The transverse-field Ising model on a 15-site fragment of the simple cubic lattice, at Γ = 4

With Pauli matrices on 15 sites, H = C − Γ Σ Xᵢ and C = Σ J ZᵢZⱼ over 20 bonds:
J = 1 on 1–2, 1–5, 2–7, 3–4, 3–9, 4–11, 5–6, 5–7, 5–12, 6–8, 7–8, 7–13, 8–9, 8–10, 9–11, 9–14, 10–11, 11–15, 12–13, 14–15
Bound the lowest energy E₀.

Bounds are rounded outwards (lower ones down, upper ones up), and the values g(b) are rounded down before they are summed. Errors come from the printed bounds.

C is least, −20, in 2 configurations, such as {2,3,5,8,11,13,14} down. So −20 − 15×4 = −80 ≤ E₀ ≤ −60, the energy with every X = 1. Give each site half of its bonds' energy, of size at most ½Σ|J|. Xᵢ anticommutes with that, so E₀ ≥ −10×√(4² + 1²) − 5×√(4² + 2²) ≥ −63.592.

No off-diagonal element is positive, so E₀ ≥ min Hψ/ψ over configurations, for any ψ > 0 (Barta). Take ψ = r^(C/2) with r = 0.8852. If flipping site i raises C by 2bᵢ, then Hψ/ψ = Σ g(bᵢ) with g(b) = −b/2 − 4×0.8852ᵇ, which is at least −4.456 at b = 4, −4.135 at 2, −4 at 0, −4.105 at −2, −4.515 at −4. The worst configuration at each value of C:
C | configurations | down spins of the worst | Hψ/ψ
−20 | 2 | {2,3,5,8,11,13,14} | 5g(4) + 10g(2) ≥ −63.63
−16 | 36 | {1,4,6,7,9,10,12} | 4g(4) + 9g(2) + g(0) + g(−2) ≥ −63.144
−12 | 378 | {2,3,5,8,13,14} | 3g(4) + 8g(2) + 3g(0) + g(−4) ≥ −62.963
−8 | 2160 | {2,3,5,8,13} | 3g(4) + 6g(2) + 3g(0) + 2g(−2) + g(−4) ≥ −62.903
−4 | 7812 | {2,5,8,13} | 3g(4) + 5g(2) + g(0) + 5g(−2) + g(−4) ≥ −63.083
0 | 11,992 | {1,6,7,12} | 2g(4) + 5g(2) + g(0) + 5g(−2) + 2g(−4) ≥ −63.142
4 | 7812 | {2,5,13} | g(4) + 5g(2) + g(0) + 5g(−2) + 3g(−4) ≥ −63.201
8 | 2160 | {2,5} | g(4) + 2g(2) + 3g(0) + 6g(−2) + 3g(−4) ≥ −62.901
12 | 378 | {1,12} | 2g(2) + 3g(0) + 6g(−2) + 4g(−4) ≥ −62.96
16 | 36 | {1} | g(2) + g(0) + 9g(−2) + 4g(−4) ≥ −63.14
20 | 2 | {} | 10g(−2) + 5g(−4) ≥ −63.625
So Barta's bound is E₀ ≥ −63.63.

The eigenvector certifies −61.29754 ≤ E₀ ≤ −61.29753. It has mean X ≈ 0.98, and weight ≈ 0.00092 on the 2 minima of C. Optimized Barta and Rayleigh bounds, with sizes counted after symmetry, and errors from that upper end relative to the 1.29753 that it gains below −60:
  log ψ ∝ C (1 parameter): −63.623 (179%) and −61.279 (1.4%)
  a weight per bond (7 parameters): −63.465 (167%) and −61.279 (1.4%)
  + ZᵢZⱼ at distance 2 (18 parameters, 0.5 s): −61.631 (26%) and −61.29690 (0.049%)
  + all ZᵢZⱼ (33 parameters, 0.9 s): −61.393 (7.4%) and −61.29746 (<0.01%)
  + any function of each bᵢ (39 parameters, 1 s): −61.329 (2.4%) and −61.29751 (<0.01%)
Minimizing ⟨H⟩ subject only to ⟨O†O⟩ ≥ 0 needs no enumeration. It gives −61.323 (2.0%; 105 moments) with O spanned by 1 and single Paulis, −61.323 (2.0%; 212 moments) with bond ZZ too and −61.29785 (0.025%; 1265 moments, 2 s) with all bond strings.

The two simple lower bounds at other fields, each retuned:
Γ | anticommutation ≥ | r | Barta ≥ | E₀ ≤
0.25 | −20.39 | 0.46 | −20.59 | −20.19
1 | −25.33 | 0.677 | −25.64 | −23.14
3 | −49.66 | 0.8524 | −49.72 | −46.78
10 | −151.49 | 0.9514 | −151.51 | −150.50